A two-electron CdSe quantum dot in a magnetic field

Two electrons move in a continuous plane with ħω₀ = 0.5 meV of parabolic confinement and a perpendicular field of 0.3 T. CdSe is modelled by one band with m* = 0.13, dielectric constant 9.5 and |g*| = 0.7, taking 1 hartree = 27211.4 meV and μ_B = 0.057884 meV/T as exact. Is the ground state a singlet or a triplet?

Bounds on ε, on energies and on the fields at which levels change order are rounded outwards (lower ones down, upper ones up). Percentages come from the printed bounds.

In meV, ½ħω_c = 0.057884 × 0.3/0.13 = 0.133578, ħω = √(0.5² + 0.133578²) = 0.517536, and the effective hartree is 27211.4 × 0.13/9.5² = 39.1965. So the relative motion is p² + r²/4 + λ/r with λ = √(39.1965/0.517536) = 8.70269. If λ/r raises its lowest level of angular momentum m by ε, the energy is 0.517536(2 + m + ε) − 0.133578m, less 0.7 × 0.057884 × 0.3 = 0.012156 for the triplets of odd m. Only m ≥ 0 can win.

In the free state, Bazley gives ε ≥ min(λ/⟨r⟩, 2), and first order ε ≤ λ⟨r⟩/(2m + 1). The tangent 1/r ≥ 3/2a − r²/2a³ leaves an oscillator.
m | ⟨r⟩ | Bazley | a | tangent | first order
0 | √(π/2) | 2.000 | 2.7 | 4.8348 + 1(√0.1157 − 1), so 4.174 | 10.908
1 | (3/2)√(π/2) | 2.000 | 2.8 | 4.6622 + 2(√0.2071 − 1), so 3.572 | 5.454
2 | (15/8)√(π/2) | 2.000 | 3.1 | 4.2110 + 3(√0.4158 − 1), so 3.145 | 4.091

Now let f be that state times n powers of r. Rayleigh–Ritz gives upper bounds, and the inner projection λ/r ≥ λ|g⟩⟨g|r|g⟩⁻¹⟨g|, on the functions g = (free Hamiltonian − energy)f, gives lower ones.
m | at λ = 0 | simple bounds | n = 8
0 | 1.035 | [3.195, 6.681] | [3.56769, 3.56770]
1 | 1.407 | [3.255, 4.230] | [3.50437, 3.50438]
2 | 1.803 | [3.430, 3.921] | [3.60117, 3.60118]
The tangent at a = 3.3 puts m = 3 above 3.638 even with the Zeeman term, and rises by about 0.24 for each further m. So the ground state is the m = 1 triplet, with the m = 0 singlet 0.06331 to 0.06333 meV higher. Of the listed m, the simple bounds would leave m = 0, 1 and 2 open.

The first five m have these energies at other fields, where a higher m may lie lower.
B (T) | ħω | λ | m = 0 | m = 1 | m = 2 | m = 3 | m = 4
0 | √(0.25 + 0²) = 0.5000 | 8.854 | [3.475, 3.476] | [3.554, 3.555] | [3.763, 3.764] | [4.057, 4.058] | [4.405, 4.406]
0.075 | √(0.25 + 0.03339²) = 0.5011 | 8.844 | [3.481, 3.482] | [3.524, 3.525] | [3.703, 3.704] | [3.962, 3.963] | [4.280, 4.281]
0.15 | √(0.25 + 0.06679²) = 0.5044 | 8.815 | [3.499, 3.500] | [3.506, 3.507] | [3.656, 3.657] | [3.881, 3.882] | [4.172, 4.173]
0.45 | √(0.25 + 0.2004²) = 0.5387 | 8.530 | [3.677, 3.678] | [3.545, 3.546] | [3.593, 3.594] | [3.696, 3.697] | [3.893, 3.894]
0.6 | √(0.25 + 0.2672²) = 0.5669 | 8.315 | [3.822, 3.823] | [3.624, 3.625] | [3.626, 3.627] | [3.676, 3.677] | [3.836, 3.837]
0.9 | √(0.25 + 0.40074²) = 0.64077 | 7.821 | [4.194, 4.195] | [3.867, 3.868] | [3.789, 3.790] | [3.747, 3.748] | [3.846, 3.847]

These selected pairs of levels provably change order:
m | n | between (T) | width/upper end | time
0 and 1 | 2 | not resolved | – | –
0 and 1 | 3 | not resolved | – | –
0 and 1 | 4 | 0.1589 and 0.1675 | 5.1% | 0.28 s
0 and 1 | 6 | 0.16428 and 0.16429 | 0.0061% | 0.19 s
1 and 3 | 8 | 0.68657 and 0.68658 | 0.0015% | 0.26 s
1 and 2 | 8 | 0.60742 and 0.60743 | 0.0016% | 0.26 s